Intermediate Hamiltonians for a Green–Sellin–Zachor potential

In the continuum in three dimensions, H = −½∇² + V(r) in atomic units, with V(r) = −(1 + 5/(1 + 1.5(e^(2r) − 1)))/r. Bound the lowest level E with ℓ = 2 and with ℓ = 3, by splitting off a solvable Coulomb Hamiltonian H₀ and projecting the rest on N functions. Errors, in brackets, are relative to the binding energy.

Bounds are rounded outwards (lower ones down, upper ones up), and the Sturmians' κ and Z in the safe direction. Errors come from the printed numbers.

Write H = H₀ + W with W > 0. By Cauchy–Schwarz, W ≥ Σ|i⟩(B⁻¹)ᵢⱼ⟨j| for any N functions, where Bᵢⱼ = ⟨i|1/W|j⟩. Bazley takes H₀'s lowest eigenstates, so the levels are bounded below by those of an N×N matrix, but capped at the first level of H₀ that is left out. Ritz's upper bound uses ⟨i|W|j⟩ in place of B⁻¹. Integrals and eigenvalues are enclosed in interval arithmetic, and errors are measured from the middle of a validated node count's interval. The tables give that matrix's lowest eigenvalue, the cap, and the resulting bounds.

For ℓ = 2, −0.05565471 < E < −0.05565470, and the next level is between −0.03131 and −0.03130. The base potential −6/r leaves W = 5(1 − 2/(3e^(2r) − 1))/r. H₀'s levels begin −2, −9/8 and −0.72, and its first two reduced radial functions are r³e^(−2r) and (1 − r/2)r³e^(−3r/2). In the first, ⟨1/W⟩ ≈ 0.3602207, whose inverse 2.77608 replaces ⟨W⟩ ≈ 3.12553. For N = 2, with normalized functions, B ≈ [[0.360221, −0.108225], [−0.108225, 0.703278]] and B⁻¹ ≈ [[2.91064, 0.447909], [0.447909, 1.49084]].
N | matrix's lowest | cap | lower | Ritz | lower, next level
1 | 0.7761 | −9/8 | −1.13 (1930%) | 1.13 (2130%) | −1.13 (3510%)
2 | 0.1140 | −0.72 | −0.720 (1190%) | 0.162 (391%) | −0.720 (2200%)
3 | −0.01531 | −0.5 | −0.500 (798%) | −0.0050 (91%) | −0.500 (1500%)
4 | −0.04685 | −18/49 | −0.368 (561%) | −0.0444 (20%) | −0.368 (1080%)
6 | −0.055531 | −2/9 | −0.223 (301%) | −0.05547 (0.33%) | −0.223 (612%)
The cap sets the lower bound on E at N = 1, 2, 3, 4 and 6.

Bound Coulomb states are not complete, but the Sturmians Sₙ, which are r³ e^(−κr) times Laguerre polynomials orthonormal in the weight 1/r, are. With a base −Z/r, they make H₀ + ½κ² diagonal, with entries κ(n + 3) − Z for n = 0, 1, …. Projecting W on Sₙ/r then proves E ≥ −½κ² if that diagonal plus B⁻¹ is positive, and no omitted entry is negative. Any Z ≥ 6 keeps W positive, and Z is taken about as large as the omitted entries allow. The Ritz column uses its own κ, at which −½κ² is its result, with a safety margin of 0.00002%. For N = 1, κ = 1.5 and Z = 6 give the entries −1.5 and 0, and B⁻¹ ≈ 4.82340 lifts the first to 3.3. For N = 2, κ = 1.2 and Z = 6 give the entries −2.4, −1.2 and 0. Then B ≈ [[0.2039877, 0.004668025], [0.004668025, 0.2066723]], and the sum [[2.50479, −0.110783], [−0.110783, 3.64108]] has determinant 9.1.
N | κ | Z | lower | Sturmian Ritz | time
1 | 1.5 | 6 | −1.13 (1930%) | −0.0556471 (0.014%) | 70 ms
2 | 1.2 | 6 | −0.720 (1190%) | −0.0556481 (0.012%) | 0.2 s
3 | 1 | 6 | −0.500 (798%) | −0.0556488 (0.011%) | 0.4 s
4 | 0.858 | 6 | −0.369 (563%) | −0.0556494 (0.0095%) | 0.7 s
6 | 0.667 | 6 | −0.223 (301%) | −0.0556511 (0.0065%) | 1.3 s
From below, these Sturmians don't beat the best result with six bound states.

For ℓ = 3, −0.0312505412 < E < −0.0312505411, and the next level is between −0.02001 and −0.02000. With the base −6/r, H₀'s levels begin −9/8, −0.72 and −0.5, and its first two reduced radial functions are r⁴e^(−3r/2) and (1 − 3r/10)r⁴e^(−6r/5). In the first, ⟨1/W⟩ ≈ 0.602510, whose inverse 1.65972 replaces ⟨W⟩ ≈ 1.85351. For N = 2, with normalized functions, B ≈ [[0.6025102, −0.1756276], [−0.1756276, 1.051161]] and B⁻¹ ≈ [[1.74469, 0.291503], [0.291503, 1.00003]].
N | matrix's lowest | cap | lower | Ritz | lower, next level
1 | 0.5347 | −0.72 | −0.720 (2200%) | 0.729 (2430%) | −0.720 (3500%)
2 | 0.1125 | −0.5 | −0.500 (1500%) | 0.147 (570%) | −0.500 (2400%)
3 | 0.01315 | −18/49 | −0.368 (1080%) | 0.0222 (171%) | −0.368 (1740%)
4 | −0.01735 | −9/32 | −0.282 (802%) | −0.0145 (54%) | −0.282 (1310%)
6 | −0.030402 | −0.18 | −0.180 (476%) | −0.0301 (3.7%) | −0.180 (800%)
The cap sets the lower bound on E at N = 1, 2, 3, 4 and 6.

With Sturmians, the entries are κ(n + 4) − Z. For N = 1, κ = 1.2 and Z = 6 give the entries −1.2 and 0, and B⁻¹ ≈ 4.97254 lifts the first to 3.8. For N = 2, κ = 1 and Z = 6 give the entries −2, −1 and 0. Then B ≈ [[0.2005436, 0.0007802549], [0.0007802549, 0.2012581]], and the sum [[2.98652, −0.0193322], [−0.0193322, 3.96882]] has determinant 12.
N | κ | Z | lower | Sturmian Ritz | time
1 | 1.2 | 6 | −0.720 (2200%) | −0.031250528 (0.000042%) | 70 ms
2 | 1 | 6 | −0.500 (1500%) | −0.031250528 (0.000042%) | 0.2 s
3 | 0.858 | 6 | −0.369 (1080%) | −0.031250528 (0.000042%) | 0.3 s
4 | 0.75 | 6 | −0.282 (802%) | −0.031250529 (0.000039%) | 0.6 s
6 | 0.6 | 6 | −0.180 (476%) | −0.031250529 (0.000039%) | 1.3 s
From below, these Sturmians don't beat the best result with six bound states.